A rotor, row by row in Fourier space

(a) A particle on a ring has H = p² + V on 2π-periodic functions, with p = −i d/dθ and V = −6 cos θ. Enclose its lowest energy E₀.
(b) As in (a), with H = (p − 1/4)² + V.

Bounds are rounded outwards (lower ones down, upper ones up). Gaps and percentages come from the rounded numbers as printed.

(a) On e^(inθ), H has the diagonal dₙ = n², with −3 at distance 1. For weights wₙ > 0, 2|ab| ≤ ta² + b²/t with t = wₘ/wₙ on each link shows that H ≥ E if (dₙ − E)wₙ ≥ Σ|Hₙₘ|wₘ, summed over m ≠ n, in every row. Start from w = 1 and raise the weights to the least integers that work.

For E = −9/2 the weights are 3, 6, 8, 6, 3 at n = −2, …, 2, and by symmetry half the rows suffice:
  n = 0: (9/2)·8 = 36 ≥ 3(6 + 6) = 36
  n = 1: (11/2)·6 = 33 ≥ 3(8 + 3) = 33
  n = 2: (17/2)·3 = 51/2 ≥ 3(6 + 1) = 21
Further out w = 1, the left side is at least 27/2 and the right at most 12. So E₀ ≥ −9/2 = −4.5.

For E = −35/8 the weights are 3, 10, 24, 33, 24, 10, 3 at n = −3, …, 3, and by symmetry half the rows suffice:
  n = 0: (35/8)·33 = 1155/8 ≥ 3(24 + 24) = 144
  n = 1: (43/8)·24 = 129 ≥ 3(33 + 10) = 129
  n = 2: (67/8)·10 = 335/4 ≥ 3(24 + 3) = 81
  n = 3: (107/8)·3 = 321/8 ≥ 3(10 + 1) = 33
Further out w = 1, the left side is at least 163/8 and the right at most 12. So E₀ ≥ −35/8 = −4.375.

The amplitudes 1, 3, 8, 11, 8, 3, 1 from n = −3 give E₀ ≤ [9 + 36 + 64 + 64 + 36 + 9 − 6(3 + 24 + 88 + 88 + 24 + 3)]/(1 + 9 + 64 + 121 + 64 + 9 + 1) = −1162/269 < −4.319.

So −4.375 ≤ E₀ ≤ −4.319, a gap of 3.4% of the zero-point energy (1.67). Numerically (uncertified) E₀ ≈ −4.3330. On the same scale the lower bounds −4.500 and −4.375 miss it by 10% and 2.5%, and the upper by 0.84%.

(b) On e^(inθ), H has the diagonal dₙ = (n − 1/4)², with −3 at distance 1.

For E = −9/2 the weights are 4, 9, 14, 12, 6, 2 at n = −2, …, 3:
  n = −2: (153/16)·4 = 153/4 ≥ 3(1 + 9) = 30
  n = −1: (97/16)·9 = 873/16 ≥ 3(4 + 14) = 54
  n = 0: (73/16)·14 = 511/8 ≥ 3(9 + 12) = 63
  n = 1: (81/16)·12 = 243/4 ≥ 3(14 + 6) = 60
  n = 2: (121/16)·6 = 363/8 ≥ 3(12 + 2) = 42
  n = 3: (193/16)·2 = 193/8 ≥ 3(6 + 1) = 21
Further out w = 1, the left side is at least 241/16 and the right at most 15. So E₀ ≥ −9/2 = −4.5.

For E = −35/8 the weights are 3, 11, 29, 46, 39, 18, 5 at n = −3, …, 3:
  n = −3: (239/16)·3 = 717/16 ≥ 3(1 + 11) = 36
  n = −2: (151/16)·11 = 1661/16 ≥ 3(3 + 29) = 96
  n = −1: (95/16)·29 = 2755/16 ≥ 3(11 + 46) = 171
  n = 0: (71/16)·46 = 1633/8 ≥ 3(29 + 39) = 204
  n = 1: (79/16)·39 = 3081/16 ≥ 3(46 + 18) = 192
  n = 2: (119/16)·18 = 1071/8 ≥ 3(39 + 5) = 132
  n = 3: (191/16)·5 = 955/16 ≥ 3(18 + 1) = 57
Further out w = 1, the left side is at least 295/16 and the right at most 18. So E₀ ≥ −35/8 = −4.375.

The amplitudes 1, 3, 8, 13, 11, 5, 1 from n = −3 give E₀ ≤ [169/16 + 729/16 + 100 + 169/16 + 1089/16 + 1225/16 + 121/16 − 6(3 + 24 + 104 + 143 + 55 + 5)]/(1 + 9 + 64 + 169 + 121 + 25 + 1) = −1037/240 < −4.320.

So −4.375 ≤ E₀ ≤ −4.320, a gap of 3.3% of the zero-point energy (1.67). Numerically (uncertified) E₀ ≈ −4.3330. On the same scale the lower bounds −4.500 and −4.375 miss it by 10% and 2.5%, and the upper by 0.78%.